Delsarte–Yudin and Cohn–Woo three-point bounds for 16 axes on ℝP² with the Riesz repulsion 1/r⁵

N = 16 undirected axes in ℝ³ act as classical particles. Two at an angle θ have the distance r = sin θ. The energy E sums 1/r⁵ over all 120 pairs, and E₀ is its minimum.

Bounds are rounded outwards (lower ones down, upper ones up). The percentages that pairs and triples leave or close come from the printed bounds.

With t = cos²θ, a pair has f(t) = 1/(1 − t)^(5/2). The zonal polynomials of ℝP² are P₁ = (3t − 1)/2, P₂ = (35t² − 30t + 3)/8, P₃ = (231t³ − 315t² + 105t − 5)/16, P₄ = (6435t⁴ − 12012t³ + 6930t² − 1260t + 35)/128, P₅ = (46189t⁵ − 109395t⁴ + 90090t³ − 30030t² + 3465t − 63)/256, … By the addition theorem, each structure factor S_k = 1 + (1/8) Σ_pairs P_k(t) is a sum of squares. For h = Σ c_k P_k,
E = 128 c₀ − 8 h(1) + Σ_pairs (f − h) + 8 Σ_(k≥1) c_k S_k,
so E₀ ≥ 128 c₀ − 8 h(1) if h ≤ f and c₁, c₂, … ≥ 0.

Where should h touch f? The uniform moments are ⟨t^j⟩ = 1/3, 1/5, 1/7, 1/9, 1/11, … If S₁ to S_m vanished, a particle's 15 partners would have Σ t^j = 16⟨t^j⟩ − 1 = 13/3, 11/5, 9/7, 7/9, 5/11, … up to j = m. Rule m, the Gauss or Radau quadrature for these sums, puts w partners at each root t of a polynomial. As f's derivatives are nonnegative, its Hermite interpolant there is an h ≤ f. Each has c_k ≥ 0, and proves E₀ ≥ 8 Σ w f. The last column is the rule's own 1 + Σ w P_(m+1)(t), which no real configuration can make negative. All entries are calculated from the unrounded t and w.
m | polynomial | t (w) | f(t) | lower bound | S_(m+1)
1 | 45t − 13 | 0.289 (15) | 2.345 | 281 | −4.1
2 | t(65t − 33) | 0 (6.46), 0.508 (8.54) | 1.000, 5.880 | 453 | −2.4
3 | 175t² − 120t + 9 | 3/35 (9.07), 3/5 (5.93) | 1.251, 9.882 | 559.3 | −0.47
4 | t(189t² − 140t + 15) | 0 (2.28), 0.130 (7.15), 0.611 (5.57) | 1.000, 1.416, 10.58 | 571.04 | 3.5
At m = 5, 231t³ + 315t² − 315t + 25 has a root outside (0, 1). Rule 4 has S₆ = 1.7, S₇ = −1.7, S₈ = 2.0, S₉ = 0.22, S₁₀ = 2.9. Imposing S_k ≥ 0 up to k = 18 gives 573.25.

For an explicit h of degree 4, round the nodes to 0, 0.1, 0.1, 0.6, 0.6 (doubled where h is tangent). Calculated unrounded and shown to 4 decimals, f's divided differences are
order 0: 1, 1.3013, 1.3013, 9.8821, 9.8821
order 1: 3.0135, 3.6149, 17.1615, 61.7632
order 2: 6.0137, 27.0934, 89.2034
order 3: 35.1328, 124.2201
order 4: 148.4788
h = 1 + 3.0135t + 6.0137t(t − 0.1) + 35.1328t(t − 0.1)² + 148.4788t(t − 0.1)²(t − 0.6)
= 1 + 1.8726t + 18.2894t² − 83.6503t³ + 148.4788t⁴
= 9.8297 + 31.8574 P₁ + 27.9467 P₂ + 13.4033 P₃ + 2.9534 P₄.
Here f − h = t(t − 0.1)²(t − 0.6)² f⁽⁵⁾(ξ)/120 ≥ 0, h(1) = 85.9905 and E₀ ≥ 570.2.

Could real particles follow rule 4? Call its shells A, B, C. The polynomials ℓ_a = Σ ℓ_ak P_k that are 1 on shell a and 0 on the others are 0.4089 + 0.9778 P₁ + 2.88 P₂, 0.0576 − 2.6284 P₁ − 3.6582 P₂, 0.5335 + 1.6506 P₁ + 0.7782 P₂. Sums of their products would be uniform averages, so a pair in shell c, at t, would carry 16 Σ ℓ_ak ℓ_bk P_k(t)/n_k − ℓ_a(1)δ_bc − ℓ_b(1)δ_ac triangles with the other sides a and b, where n_k = 1, 5, 9 counts harmonics. The table uses the unrounded t and ℓ, and takes each triangle on one of its sides.
ab on c | Gram determinant (best signs) | count
AA on A | 1 | −1.858
AB on A | 0.87 | 3.694
AC on A | 0.389 | −0.56
BB on A | 0.74 | −2.078
BC on A | 0.259 | 5.535
CC on A | −0.222 | 0.598
BB on B | 0.704 | 4.853
BC on B | 0.332 | 1.96
CC on B | 0.089 | 1.852
CC on C | 0.122 | 1.952
The count is negative for AA on A, AC on A and BB on A. The count is positive, although a negative determinant forbids the triangle, for CC on A.

For three distinct particles x, y, z let u = x·y, v = x·z, p = y·z − uv and q = (1 − u²)(1 − v²). The zonal polynomials of the azimuths about x become Q₀ = 1, Q₁ = p, Q₂ = 2p² − q, Q₃ = 4p³ − 3pq, Q₄ = 8p⁴ − 8p²q + q², Q₅ = 16p⁵ − 20p³q + 5pq², … Averaged over triples, for i, j of the parity of k, M_k[i, j] = 14⟨u^i v^j Q_k⟩ + ⟨u^(i+j) (1 − u²)^k⟩ is positive semidefinite, by the same addition theorem, and the Gram determinant requires q ≥ p². A semidefinite program adds this up to total degree D, and interval arithmetic verifies its bound.
D | moments | nearest shells t (w) with w > 0.06, uncertified | lower bound | seconds
16 | 63 | …, 0.04 (2.1), 0.08 (4.3), 0.2 (2.6), 0.54 (0.5), 0.62 (5) | 574.26 | 1.3
20 | 107 | …, 0.05 (4.9), 0.16 (4), 0.4 (0.3), 0.58 (2.2), 0.63 (3.2) | 576.507 | 5.4
24 | 168 | 0.04 (3.8), 0.11 (3.7), 0.2 (1.9), 0.56 (1.9), 0.63 (3.7) | 577.0419 | 130

The best of 1000 numerical descents has, numerically, the point group Ih, 2 kinds of site (10 + 6) and the Delaunay coordinations 5 (×6), 6 (×10). Its pairs lie at t = 0.035 (×30), 1/9 (×30), 1/5 (×15), 5/9 (×15), 0.631 (×30), where f = 1.094, 1.342, 1.747, 7.594, 12.13 (at the unrounded t). Its verified energy gives 577.0419 ≤ E₀ ≤ 577.0712. Pairs alone leave 0.66% of the upper bound. Triples close 26.4% of that at D = 16, 85.2% at D = 20 and 99.2% at D = 24, leaving 0.0051%. About 100% of that remainder is lost in verifying the solver's answer.

At D = 20 the gain over pairs (uncertified) falls to 95% without M₀, 31% without M₁, 57% without M₂, 39% without M₃, 86% without M₄ and 79% without M₅. It stays above 95% without q ≥ p². These tests don't cover the other constraints. At D = 24, no pair's slack can exceed the gap, so interval bounds on it show that a ground state has every r in [0.57, 0.72] or [0.83, 1].